Bounds on ground-state correlations in the spinless t–V model on a chain with four-rings and six sites per cell at n = 1/2

Spinless fermions move on an infinite one-dimensional lattice with sites A, B, C, D, E and F in each cell. Each cell's bonds, with the far end's cell offset in brackets, are of three types:
  α: A–B, A–D, B–F, D–F
  β: A–C, E–F
  γ: C–E(1)
Coordination numbers are 3 for A and F, and 2 for B, C, D and E.

  H = Σ_bonds [−t T_ij + V q_i q_j],

with T_ij = c†_i c_j + h.c. and q_i = n_i − ½. Here t = 1 and V = −1. There are n = 1/2 fermions per site, or 3 per cell, and e is the ground-state energy per site. What can be proved about ⟨q(A0) q(B0)⟩ and ⟨T(C0,E1)⟩ and about other local means, in any ground state averaged over the translations and point symmetries of H? Sites are named by position, so B1 is site B of cell 1.

Bounds and proved ranges are rounded outwards (lower ends down, upper ends up). Percentages and ratios come from the printed numbers.

Averaging also over the particle–hole symmetry changes none of the means bounded here. The state's expectation values (moments) have the given density, and obey four more kinds of constraint. Minimizing and maximizing a mean over all symmetric moments that do so is a semidefinite program, whose dual certifies the range.

Positivity: ⟨O†O⟩ ≥ 0 for every O on one bond, and for all linear combinations of the following. Operators are taken from windows: those of radius 0 to 13, counted in bonds, around the sites C0 A1 B1 C1 D1 E1 F1 E2 hold 8, 10, 14, 16, …, 38 and 40 sites. The largest supplies c_i. That of radius 6 supplies n_i; c†_i c_j; c_i c_j; q_i c_j. Here a pair i, j is a bond. Adjoints are included. Positivity is also imposed for all O on the sites A0 B0 C0 D0 F0 E1. These involve 543 moments and give e ≥ −0.5701.

Energy: a ground state lies below every trial state. Uncorrelated sites, filled at random, have energy 0. A Hartree–Fock state in a doubled cell (densities that differ by up to 0.49 on equivalent sites) gives e ≤ −0.5492. A matrix-product state of bond dimension 16 gives e ≤ −0.5571. So the moments' energy is held below −0.5571.

Stationarity: ⟨[H, O]⟩ = 0 for every number-conserving O. A search among O of low degree gave 28 independent equations with no new moments, raising the bound to −0.5695. An example follows.
O = q_k c†_i c_j − h.c., with i = A0, j = B0, k = D0, gives after merging equivalent terms
  −0.25⟨T(A0,B0)⟩ + 2⟨q(A0) q(B0)⟩ − 2⟨q(B0) q(D0)⟩ − ⟨q(A0) T(B0,D0)⟩ + ⟨q(B0) T(A0,F0)⟩ − ⟨q(B0) T(C0,D0)⟩ − ⟨q(B0) q(C0) T(A0,D0)⟩ + ⟨q(A0) q(B0) T(D0,F0)⟩ + ⟨T(A0,B0) T(D0,F0)⟩ = 0.
From the best trial state's unrounded means these terms are about −0.12, −0.03, 0.01, 0.16, −0.17, 0.02, −0.002, 0.05 and 0.08, which cancel to two decimals. Without stationarity, the moments found at the lowest and highest ⟨q(A0) q(B0)⟩ make it −0.09 and 0.06.

Stability: the state is a ground state of H − μN for some chemical potential μ, so ⟨O†[H − μN, O]⟩ ≥ 0. This is imposed for linear combinations of one-site operators from the window of radius 6. Particle–hole symmetry allows μ = 0, so they may add or remove particles. For Hermitian O it is the sum rule ⟨[O, [H, O]]⟩ ≥ 0:
  O = q(A0) gives 2⟨T(A0,B0)⟩ + ⟨T(A0,C0)⟩ ≥ 0.

The table has the proved ranges as constraints are added, and then as some are weakened again.
constraints | ⟨q(A0) q(B0)⟩ | ⟨T(C0,E1)⟩ | seconds
single bonds and energy | −0.2500 to 0.2269 | −0.939 to 1.000 | <0.1
positivity and energy | −0.0405 to 0.0329 | 0.454 to 0.858 | 1
+ stationarity | −0.0332 to 0.0169 | 0.539 to 0.775 | 1
+ stability | −0.0332 to 0.0168 | 0.545 to 0.775 | 2
all four, with the mean-field ceiling −0.5492 | −0.0439 to 0.0255 | 0.480 to 0.802 | 1
no energy ceiling | −0.0540 to 0.0469 | 0.347 to 0.830 | 1
no energy ceiling and no stability | −0.1613 to 0.2500 | −1.000 to 1.000 | 1
For ⟨q(A0) q(B0)⟩, stationarity narrows the range by 32%. With no ceiling it is 2.0 times as wide, and there stability cuts 75% of the range. For ⟨T(C0,E1)⟩, stationarity narrows the range by 42%, and stability then narrows it by 2.5%. With no ceiling it is 2.1 times as wide, and there stability cuts 76% of the range.

With all constraints, the proved ranges are these, beside uncertified values.
mean | bonds apart | proved range | best trial state | mean field
⟨T(C0,E1)⟩ | 1 | 0.545 to 0.775 | 0.683 | 0.720
⟨T(A0,B0)⟩ | 1 | 0.428 to 0.473 | 0.462 | 0.468
⟨T(A0,C0)⟩ | 1 | 0.440 to 0.599 | 0.536 | 0.526
⟨q(A0) q(B0)⟩ | 1 | −0.0332 to 0.0168 | −0.0151 | −0.0200
⟨q(A0) q(C0)⟩ | 1 | −0.073 to 0.000 | −0.050 | −0.069
⟨q(C0) q(E1)⟩ | 1 | −0.145 to −0.030 | −0.100 | −0.129
⟨q(A0) q(E1)⟩ | 2 | −0.055 to 0.014 | −0.021 | −0.005
⟨q(A0) q(F0)⟩ | 2 | −0.022 to 0.014 | −0.008 | 0.008
⟨q(B0) q(D0)⟩ | 2 | −0.029 to 0.038 | −0.004 | −0.006
⟨q(B0) q(C0)⟩ | 2 | −0.029 to 0.033 | −0.007 | 0.00003

The ranges prove, for instance, ⟨T(C0,E1)⟩ > ⟨T(A0,B0)⟩. They exclude none of the mean-field values. The energy itself is known to 2.2% of the 0.5571 gained over the uncorrelated sites: −0.5695 ≤ e ≤ −0.5571.